Which solvable potential comes closest to a Woods–Saxon well?

In the continuum in three dimensions, H = −21∇² + V(r), in MeV and fm, with V(r) = −50/(1 + e^((r − 2)/0.8)). With n radial nodes, bound the levels (n = 0, ℓ = 0) and (n = 0, ℓ = 1) by pointwise comparison with solvable potentials. Errors, in brackets, are relative to the binding energy.

Bounds are rounded outwards (lower ones down, upper ones up). Errors and the gap come from the printed numbers.

Let U be V plus the centrifugal term. If U − W ≥ c everywhere, min–max puts each level above c plus W's level, and U − W ≤ c puts it below. Each c is proved in interval arithmetic, for rounded parameters. Only some of the forms tried are listed. On each side the last is the best, leaving aside any that barely improves on a simpler one. Errors are measured from the middle of the node count's interval.

For n = 0, ℓ = 0, U = −50/(1 + e^((r − 2)/0.8)), and a validated node count gives −15.694 < E < −15.693.
- The Coulomb form, W = 21[s(s − 1)/r² − b/r], has the level 21[−b²/(2n + 2s)²]. With s = 1 and b = 1.38: W = −28.98/r and U − W ≥ −13.29, tightest at r ≈ 1.4. Adding 21[−(1.38/2)²] ≈ −10.00 gives E ≥ −23.3 (48%).
- The Pöschl–Teller form, W = 21[α²s(s − 1)/sinh²(αr) − α²b(b + 1) sech²(αr)], has the level 21[−α²(b − s − 2n)²] if b > s + 2n. With α = 0.41, s = 1 and b = 3.16: W = −46.40528256 sech²(0.41r) and U − W ≥ −0.098, tightest at r ≈ 1.6 and ∞. Adding 21[−(0.41·2.16)²] ≈ −16.470 gives E ≥ −16.57 (5.6%).
- From below, the search found no gain from moving s away from 1 in the Coulomb form.
- The oscillator form, W = 21[s(s − 1)/r² + b²r²], has the level 21[b(4n + 2s + 1)]. With s = 1 and b = 0.45: W = 4.2525r² and U − W ≤ −41.88, tightest at r ≈ 1.8. Adding 21[0.45·3] ≈ 28.35 gives E ≤ −13.5 (14%).
- Pöschl–Teller, with α = 0.33, s = 1 and b = 4.63: W = −59.61239361 sech²(0.33r) and U − W ≤ 14.805, tightest at r ≈ 0.74 and 2.4. Adding 21[−(0.33·3.63)²] ≈ −30.134 gives E ≤ −15.32 (2.4%).
- From above, the search found no gain from moving s away from 1 in the oscillator form.
The gap is 8.0%. This is how far the two best curves lie from U:
r | 0.47 | 0.99 | 1.7 | 2.7 | 4
probability inside r | 2% | 15% | 48% | 84% | 98%
Pöschl–Teller, below | 1.26 | 0.65 | 0.03 | 1.87 | 2.79
Pöschl–Teller, above | 0.17 | 0.10 | 0.25 | 0.11 | 3.77

For n = 0, ℓ = 1, U = −50/(1 + e^((r − 2)/0.8)) + 42/r², and a validated node count gives −1.503 < E < −1.502.
- The Morse form, W = 21[α²b²(e^(−2α(r − s)) − 2e^(−α(r − s)))], has the level 21[−α²(b − n − ½)²] if b > n + ½, on the whole line, which only lowers it. With α = 1.1, s = 1.66 and b = 0.81: W = 16.671501[e^(−2.2(r − 1.66)) − 2e^(−1.1(r − 1.66))] and U − W ≥ −0.105, tightest at r ≈ 0.84, 2.5 and ∞. Adding 21[−(1.1·0.31)²] ≈ −2.442 gives E ≥ −2.55 (70%).
- Pöschl–Teller, with α = 0.47, s = 2.19 and b = 3.12: W = 12.08943729/sinh²(0.47r) − 59.63027616 sech²(0.47r) and U − W ≤ 3.096, tightest at r ≈ 1.5 and 3.5. Adding 21[−(0.47·0.93)²] ≈ −4.012 gives E ≤ −0.91 (39%).

By these comparisons, the step from (n = 0, ℓ = 0) up to (n = 0, ℓ = 1) is between 12.7 and 15.7.